Boundary terms in a cluster bound for the attractive Hubbard model on a chain with four-rings and four sites per cell at n = 1

Spin-½ electrons move on an infinite one-dimensional lattice with sites A, B, C and D in each cell. Each cell's bonds, with the far end's cell offset in brackets, are of four types:
  α: A–D
  β: B–D, C–D
  γ: A–A(1)
  δ: D–D(1)
Coordination numbers are 3 for A, 1 for B and C, and 5 for D.

  H = −Σ_bonds t T_ij + Σ_sites (U/2) q_i²,

with T_ij = Σ_σ (c†_iσ c_jσ + h.c.) and q_i = n_i − 1. Here t = 1 and U = −8. There is n = 1 electron per site, and e is the ground-state energy per site.

Take the clusters I = A0 D0 A1 D1 and II = A0 B0 C0 D0, with sites numbered 1 to 4 in that order. Sites are named by position, so B1 is site B of cell 1. Which equalities between the means of equivalent operators raise their lower bound on e most, starting from equal weights?

Bounds are rounded outwards (lower ones down, upper ones up). Gaps and percentages come from the printed numbers.

Averaging a ground state over the lattice's symmetries keeps its energy and gives equivalent terms equal means. The equivalent sites are B ~ C. So if a cluster operator h has the same total coefficient, for each type of term, as one cell of H, then 4e = ⟨h⟩, which is at least the lowest level λ of h over all sectors of particle number and Sᶻ. Particle–hole symmetry makes a chemical potential unnecessary. A cluster's means refer to the lowest state of h, or to a mixture if there are several. Cluster I has the bonds α 12 34, γ 13, δ 24. Cluster II has the bonds α 14, β 24 34. Equal weights on all their symmetric copies give
  h on I = −(1/3)(T_12 + T_34) − (T_13 + T_24) − (4/3)(q_1² + q_2² + q_3² + q_4²),
  h on II = −(1/3) T_14 − (T_24 + T_34) − (4/3)(q_1² + q_4²) − 4(q_2² + q_3²),
and, adding the two λ, e ≥ −4.7978. The largest sector has 36 states. Some of the means that should agree are (uncertified)
  q_1² in I 0.780, q_1² in II 0.983;
  q_2² in I 0.780, q_4² in II 0.850;
  T_12 in I 0.052, T_14 in II 0.319.

Upper bounds come from trial states. Uncorrelated sites, filled at random so as to minimize just the on-site terms, have energy −4. A Hartree–Fock state in a doubled cell (densities that differ by up to 1.94 on equivalent sites) gives e ≤ −4.2971. Matrix-product states of bond dimension 16, 40 and 100 give e ≤ −4.3412, −4.3465 and −4.3476. A gap is the distance from a lower bound to −4.3476, relative to the energy −4 + 4.3476 = 0.3476 gained over the uncorrelated sites.

If operators F and G are equivalent in the lattice, a multiple of F − G may be added to h, and the best one forces ⟨F⟩ = ⟨G⟩. Below, operators are averaged over the permutations generated by (1 3)(2 4) in I, and by (2 3) in II. We write Y_ij = Σ_σ (c†_iσ c_jσ + h.c.)(n_i,−σ − n_j,−σ)². For the five types of operator whose means disagree most, among simple ones on up to three orbitals, imposing just the most violated relation gives
  T_14 in II − T_12 in I, with mean 0.267: e ≥ −4.7902;
  q_1² q_4² in II − q_1² q_2² in I, with mean 0.238: e ≥ −4.7465;
  Y_14 in II − Y_12 in I, with mean 0.233: e ≥ −4.7911;
  q_1² in II − q_1² in I, with mean 0.203: e ≥ −4.7477;
  q_1 q_2 in I − q_1 q_4 in II, with mean 0.146: e ≥ −4.7978.
Each step below makes such trials and keeps the best, reoptimizing all coefficients. An arrow is a translation, and ~ another symmetry.
step | F | G | their sites | ⟨F⟩, ⟨G⟩ before | both after | lower bound | its rise as a share of the starting gap
1 | q_1² q_4² in II | q_1² q_2² in I | A0 D0 → A0 D0 | 0.848, 0.610 | 0.732 | −4.7465 | 11%
2 | T_14 in II | T_12 in I | A0 D0 → A0 D0 | 0.539, 0.077 | 0.131 | −4.7320 | 3.2%
3 | q_1² in II | q_1² in I | A0 → A0 | 0.937, 0.857 | 0.856 | −4.7255 | 1.4%
4 | q_4² in II | q_2² in I | D0 → D0 | 0.834, 0.825 | 0.830 | −4.7245 | 0.2%
5 | Y_12 in I | Y_14 in II | A0 D0 → A0 D0 | 0.116, 0.094 | 0.111 | −4.7241 | 0.1%
6 | q_1 q_2 in I | q_1 q_4 in II | A0 D0 → A0 D0 | −0.066, −0.085 | −0.066 | −4.7241 | 0%

At step 3 the largest mismatch, 0.312 between q_1 q_4 in II and q_1 q_2 in I, would have gained almost nothing, against 0.0065 for the one kept. Steps 1, 5 and 6 bring in operators that h did not contain. Rounded to three decimals, which removes step 6, the final certificate adds to h
  −0.04(q_1² q_4² in II − q_1² q_2² in I) + 0.389(T_14 in II − T_12 in I) + 1.37(q_1² in II − q_1² in I) + 0.812(q_4² in II − q_2² in I) + 0.133(Y_12 in I − Y_14 in II).
With 0, 1, 2, … electrons the lowest levels are about −7.48, −7.16, −8.65, −7.95, −9.265, −7.95, −8.65, −7.16, −7.48 on I; −8.52, −8.55, −9.632, −9.632, −9.632, −9.632, −9.632, −8.55, −8.52 on II. The proved minima give e ≥ [−9.2647 − 9.6319]/4 ≥ −4.7242. A separate certificate, not shown, has less rounded coefficients, and its own minima over all particle numbers give −4.7241.

Optimizing the weights of H's terms imposes 3 relations and gives −4.7245. Whole families, with S_i the spin at i and P_ij = c†_i↑ c†_i↓ c_j↓ c_j↑ + h.c., add to that:
family | more relations | lower bound | share of that gap closed
+ Y_ij | 1 | −4.7241 | 0.1%
+ the families on up to two orbitals together | 5 | −4.7240 | 0.1%
The single family's largest mismatch at the optimized weights is Y_12 in I 0.117 against Y_14 in II 0.093.
The families q_i² q_j², S_i·S_j, q_i q_j and P_ij, with four relations in all, gain next to nothing alone and have no row. The last row took <0.1 s from a warm start, and the six chosen relations reach 99.9% of its gain over their starting point.

The gap 0.3764 of the best bound splits among the terms of H by the difference of their uncertified means:
term | coefficient per site | mean in the bound | in the best trial state | part of the gap
q_i² on A | −1 | 0.8569 | 0.9094 | −0.053
q_i² on B and C | −2 | 0.9125 | 0.9614 | −0.098
q_i² on D | −1 | 0.8295 | 0.8686 | −0.039
T_ij on α bonds | −0.25 | 0.1129 | 0.4204 | −0.077
T_ij on β bonds | −0.5 | 0.9467 | 0.6048 | 0.171
T_ij on γ bonds | −0.25 | 1.3685 | 0.5644 | 0.201
T_ij on δ bonds | −0.25 | 1.4756 | 0.3932 | 0.271

Result: −4.7240 ≤ e ≤ −4.3476, a gap of 108%. The lower bound comes from adding the families on up to two orbitals together, by a separate certificate that is not shown. The best mean-field energy found, −4.2971, is too high by 0.0505 to 0.4269.